TM gap above band 2 of a hexagonal photonic crystal of round rods, with plane group p6mm

Light in the plane of an infinite crystal obeys −∇²E = (2πν)² εE, for the field perpendicular to the plane, where ν is 1 over the vacuum wavelength. The cell is spanned by two unit vectors 120° apart. With centres in fractional coordinates, ε = 12 in discs of radius 0.1 centred at (1/3, 2/3) and (2/3, 1/3); and ε = 1 elsewhere. Bound max ν₂(k) and min ν₃(k) over the Brillouin zone.

Bounds, including that on |k|, are rounded outwards (lower ones down, upper ones up). So are the percentages that bound gap/midgap, which come from the printed bounds on ν.

Wave vectors are listed in the reciprocal basis, so exp(2πi G·r) is periodic for integers G = (h, j), and |G|² = (4/3)[h² + hj + j²]. The discs fill f = 2×π×0.1²/(√3/2) ≈ 0.07255 of the cell. So ε has mean 1.798 and Fourier coefficients 11 × f F S, where F = 2J₁(x)/x at x = 2π|G| × radius, and S is the mean of exp(−2πi G·r) over the centres. These are the first few, with each entry calculated from unrounded values:

G | G² | x | F | S | coefficient
(1, 0) | 4/3 | 0.73 | 0.936 | −0.5 | −0.373
(1, 1) | 4 | 1.26 | 0.815 | 1 | 0.651
(2, 0) | 16/3 | 1.45 | 0.759 | −0.5 | −0.303
(2, 1) | 28/3 | 1.92 | 0.605 | −0.5 | −0.241
(3, 0) | 12 | 2.18 | 0.514 | 1 | 0.410
(2, 2) | 16 | 2.51 | 0.393 | 1 | 0.314
(3, 1) | 52/3 | 2.62 | 0.357 | −0.5 | −0.142

Write [g] for a function's matrix in the kept plane waves. Ritz's method, with [ε], gives upper bounds. By Cauchy–Schwarz, multiplication by a positive g is at least the operator that is [1/g]⁻¹ on those waves and 0 on the rest. Apply that to g = c − ε, with a constant c > 12. The omitted waves then decouple and see ε = c. So replacing [ε] by c − [1/g]⁻¹ gives lower bounds, so long as each omitted wave has |k + G|² ≥ cν².

For example, at k = (1/2, 0) keep the two waves with |k + G|² = 1/3, the next having 1. The better standing wave puts 0.0726 + 0.0339 of its square in the discs, so its Ritz value is ν² ≈ (1/3)/(0.1065×12 + 0.8935×1), and ν₁ ≤ 0.392. For ν = 0.258, c ≈ 15.02, and the replacement's larger eigenvalue is c − 1/(0.1065×0.33113 + 0.8935×0.071327) ≈ 4.919, at most |k|²/ν² ≈ 5.008. So ν₁ ≥ 0.258 there.

Symmetry and time reversal leave 1/12 of the zone, a triangle with corners Γ = (0, 0), M = (1/2, 0) and K = (1/3, 1/3). There |k| ≤ 0.667, so c = (least omitted |G| − 0.667)²/0.84², rounded down, serves up to ν = 0.84. Where a coarse search puts the edges:

waves | next G² | c | ν₂ at Γ | ν₃ at K | time
13 | 16/3 | 3.82 | ≤ 0.567, no lower bound | ≤ 0.649, no lower bound | 5 ms
43 | 52/3 | 17.3 | [0.477, 0.522] | [0.620, 0.647] | 11 ms
121 | 48 | 55.5 | [0.5106, 0.5160] | [0.6420, 0.6439] | 47 ms
349 | 388/3 | 162 | [0.51457, 0.51551] | [0.64327, 0.64360] | 0.5 s

With 349 waves, the symmetry points and corners have:

k | vacuum ν² | ν₂ | ν₃
Γ | 0, 4/3 (×6) | [0.514, 0.516] | [0.782, 0.783]
M | 1/3 (×2), 1 (×2) | [0.418, 0.419] | [0.685, 0.687]
K | 4/9 (×3) | [0.407, 0.408] | [0.643, 0.644]

The quadratic form is convex in k. So on a triangle, the top Ritz value in the centre's two lowest states is greatest at a corner, and bounds ν₂ from above. Five triangles give ν₂ ≤ 0.5201:

corners | its ν there
Γ, (1/8, 0), (1/12, 1/12) | 0.5201, 0.5110, 0.5101
(1/12, 1/12), (1/4, 0), (1/6, 1/6) | 0.5120, 0.4957, 0.4882
(1/8, 0), (1/4, 0), (1/12, 1/12) | 0.5110, 0.4960, 0.5102
(1/6, 1/6), M, K | 0.5053, 0.4363, 0.4406
(1/4, 0), M, (1/6, 1/6) | 0.4973, 0.4354, 0.4975

For ν₃, take the lower-bound form, replace it by its tangent in k at the centre, and add a large penalty, of rank two, on its own two lowest states there. The least eigenvalue is then at most ν₃², and concave in k, so it's least at a corner. Five triangles give ν₃ ≥ 0.5992, as the worst cell keeps the better bound that the same test gave on a larger cell, from which it was cut:

corners | its ν there | bound kept from a larger cell
Γ, (1/4, 0), (1/6, 1/6) | 0.7657, 0.7304, 0.7095 | –
(1/6, 1/6), (1/3, 1/12), K | 0.7039, 0.6863, 0.5971 | 0.5992 on (1/6, 1/6), M, K
(1/4, 0), M, (1/6, 1/6) | 0.7290, 0.6440, 0.7053 | –
(1/3, 1/12), (5/12, 1/6), K | 0.6765, 0.6608, 0.6152 | –
(1/3, 1/12), M, (5/12, 1/6) | 0.6857, 0.6790, 0.6569 | –

Now bisect the worst cell repeatedly, each half keeping its parent's bound if that is better.

triangles | max ν₂ ≤ | min ν₃ ≥ | gap/midgap ≥ | time
1 + 1 | 0.5905 | 0.5545 | not proved | 0.1 s
5 + 5 | 0.5201 | 0.5992 | 14.1% | 0.6 s
20 + 20 | 0.5156 | 0.6430 | 21.9% | 2.4 s
20 + 80 | 0.5156 | 0.6432 | 22.0% | 8.0 s

So 0.5156 < ν < 0.6432 has no TM mode. Conversely ν₂ ≥ 0.51457 at Γ and ν₃ ≤ 0.6436 at K, which encloses both edges and limits the ratio to 22.3%. Before rounding, the cutoff's uncertainty in those two levels makes up nearly all of the enclosures' combined width. Those two Ritz states hold 91% and 10% of their electric energy where ε = 12.

TE modes fill this gap: band 1 runs from 0 at Γ to above 0.592 at K and band 2 runs from below 0.557 at M to above 0.839 at Γ.

With 151 waves and other sizes:

radius | max ν₂ | min ν₃
0.085 | [0.558, 0.567] | [0.654, 0.656]
0.095 | [0.524, 0.532] | [0.646, 0.649]
0.105 | [0.495, 0.502] | [0.635, 0.639]
0.115 | [0.471, 0.477] | [0.621, 0.625]

Raising ε anywhere lowers every frequency, so 0.567 < ν < 0.621 stays free of TM modes even if each radius errs independently by up to 0.015.